The spinless Salpeter equation for two quarks of mass 1.6 GeV in the Cornell potential

In the continuum in three dimensions (ħ = c = 1, r in GeV⁻¹), H = 2√(p² + 2.56) + V(r), with V = −0.6/r + 0.15r. Bound the lowest level E for ℓ = 0, 1 and 3. Gaps are relative to the kinetic energy, without the rest mass.

Bounds are rounded outwards (lower ones down, upper ones up). Gaps and other percentages come from the printed numbers.

Two local substitutes for the root give lower bounds. One is Herbst's inequality, which in the sector ℓ is |p| ≥ C/r with C = 2Γ(ℓ/2 + 1)²/Γ(ℓ/2 + ½)². It's applied after √(p² + 2.56) ≥ s|p| + 1.6√(1 − s²) for any s in [0, 1]. The other uses that the square root is operator monotone: for any φ(r), 2.56 + p² ≥ M = 2.56 + φ′ + (2ℓ + 2)φ/r − φ², so H ≥ V + 2√M if M ≥ 0. From above, the root lies below each tangent (2.56 + p² + μ²)/(2μ), which gives a Schrödinger operator, and Ritz's method can take it exactly in momentum space. All bounds are proved in interval arithmetic. Brackets show the gap to the best bound on the other side.

For ℓ = 0, where the kinetic energy is about 0.454 (uncertified):
- With C = 2/π and s = 0.53, V + 1.06C/r ≥ 0.2118, with its minimum at r ≈ 0.71, and the mass adds about 2.7136, so E ≥ 2.925 (90%).
- φ = 0.5/r gives M = 0.25/r² + 2.56 and E ≥ 2.620 (158%), tightest at r ≈ 0.39.
- φ = 0.22/r + 0.93r/(0.5 + r) gives M = 0.1716/r² + 2.56 + 2.3808/(0.5 + r) − 0.93r/(0.5 + r)² − 0.8649r²/(0.5 + r)² and E ≥ 3.283 (12%), tightest at r ≈ 0.24 and 1.6.
- φ = 0.15/r + 0.96r/(0.5 + r) + 1.71r e^(−5r) gives M = 0.1275/r² + 2.56 + 2.592/(0.5 + r) − 0.96r/(0.5 + r)² − 0.9216r²/(0.5 + r)² + 4.617e^(−5r) − 8.55r e^(−5r) − 3.2832r²e^(−5r)/(0.5 + r) − 2.9241r²e^(−10r) and E ≥ 3.303 (7.1%), tightest at r ≈ 0.11, 0.58 and 1.8.
- The best φ solves a Klein–Gordon problem: a validated node count shows 2.56 + p² ≥ max(3.321 − V, 0)²/4, so E ≥ 3.321 (3.2%).
- The nonrelativistic tangent μ = 1.6 adds 3.2 to the level of p²/1.6 + V, at most 0.1884, so E ≤ 3.389 (15%).
- The tangent μ = 1.8 adds about 3.2222 to the level of p²/1.8 + V, at most 0.1450, so E ≤ 3.368 (10%).
- The radial function e^(−0.92r) has ⟨V⟩ = −7071/23000 ≈ −0.3074 and ⟨p²⟩ = 0.8464, so Jensen's inequality would put its kinetic term below 3.6913. Its momentum density, ∝ p²/(p² + 0.8464)⁴, gives about 3.6467, so E ≤ 3.340 (4.2%).
- Polynomials of 4, 6 and 8 terms times e^(−2r) give E ≤ 3.33863, 3.33565 and 3.33545 (1.5 s).
So 3.321 ≤ E ≤ 3.33545, a gap of 3.2%. The last Ritz step gained 1.4% of that.

For ℓ = 1, where the kinetic energy is about 0.369 (uncertified):
- With C = π/2 and s = 0.42, V + 0.84C/r ≥ 0.657, with its minimum at r ≈ 2.2, and the mass adds about 2.9041, so E ≥ 3.561 (59%).
- φ = 1.5/r gives M = 2.25/r² + 2.56 and E ≥ 3.533 (66%), tightest at r ≈ 2.1.
- φ = 0.37/r + 0.2966r e^(−0.1r) gives M = 0.9731/r² + 2.56 + 1.263516e^(−0.1r) − 0.02966r e^(−0.1r) − 0.08797156r²e^(−0.2r) and E ≥ 3.7692 (2.5%), tightest at r ≈ 1.8 and 4.5.
- φ = 0.12/r + 0.3081r e^(−0.1r) + 0.302r e^(−r) gives M = 0.3456/r² + 2.56 + 1.466556e^(−0.1r) − 0.03081r e^(−0.1r) − 0.09492561r²e^(−0.2r) + 1.43752e^(−r) − 0.302r e^(−r) − 0.1860924r²e^(−1.1r) − 0.091204r²e^(−2r) and E ≥ 3.7765 (0.50%), tightest at r ≈ 2.2 and 4.3.
- The best φ gives E ≥ 3.77766 (0.19%).
- The nonrelativistic tangent μ = 1.6 adds 3.2 to the level of p²/1.6 + V, at most 0.606457, so E ≤ 3.80646 (7.8%).
- The tangent μ = 1.78 adds about 3.218202 to the level of p²/1.78 + V, at most 0.569569, so E ≤ 3.78778 (2.7%).
- The radial function r e^(−0.83r) has ⟨V⟩ = 16833/83000 ≈ 0.202807 and ⟨p²⟩ = 0.6889, so Jensen's inequality would put its kinetic term below 3.604942. Its momentum density, ∝ p⁴/(p² + 0.6889)⁶, gives about 3.586141, so E ≤ 3.78895 (3.1%).
- Polynomials of 4, 6 and 8 terms times r e^(−1.5r) give E ≤ 3.7783849, 3.7783556 and 3.7783554 (1.5 s).
So 3.77766 ≤ E ≤ 3.7783554, a gap of 0.19%. The last Ritz step gained under 0.1% of that.

For ℓ = 3, where the kinetic energy is about 0.466 (uncertified):
- With C = 9π/8 and s = 0.47, V + 0.94C/r ≥ 1.278, with its minimum at r ≈ 4.3, and the mass adds about 2.8245, so E ≥ 4.102 (34%).
- φ = 4/r gives M = 12/r² + 2.56 and E ≥ 4.087 (37%), tightest at r ≈ 4.2.
- φ = 0.5/r + 0.2044r e^(−0.05r) gives M = 3.25/r² + 2.56 + 1.6352e^(−0.05r) − 0.01022r e^(−0.05r) − 0.04177936r²e^(−0.1r) and E ≥ 4.2552 (0.96%), tightest at r ≈ 3.8 and 8.8.
- φ = 0.03/r + 0.1723r e^(−0.05r) + 0.224r/(0.2 + r) gives M = 0.2091/r² + 2.56 + 1.540362e^(−0.05r) − 0.008615r e^(−0.05r) − 0.02968729r²e^(−0.1r) + 2.00256/(0.2 + r) − 0.0771904r²e^(−0.05r)/(0.2 + r) − 0.224r/(0.2 + r)² − 0.050176r²/(0.2 + r)² and E ≥ 4.25895 (0.16%), tightest at r ≈ 3.3 and 5.8.
- The best φ gives E ≥ 4.25936 (0.067%).
- The nonrelativistic tangent μ = 1.6 adds 3.2 to the level of p²/1.6 + V, at most 1.097126, so E ≤ 4.29713 (8.1%).
- The tangent μ = 1.83 adds about 3.228907 to the level of p²/1.83 + V, at most 1.037834, so E ≤ 4.26675 (1.6%).
- The radial function r³ e^(−0.92r) has ⟨V⟩ = 13701/23000 ≈ 0.595696 and ⟨p²⟩ = 0.8464, so Jensen's inequality would put its kinetic term below 3.691288. Its momentum density, ∝ p⁸/(p² + 0.8464)¹⁰, gives about 3.677666, so E ≤ 4.27337 (3.0%).
- Polynomials of 4, 6 and 8 terms times r³ e^(−1.5r) give E ≤ 4.2598162, 4.2596739 and 4.2596729 (1.7 s).
So 4.25936 ≤ E ≤ 4.2596729, a gap of 0.067%. The last Ritz step gained 0.32% of that.

The step from ℓ = 0 to ℓ = 1 is therefore between 0.442 and 0.458 GeV.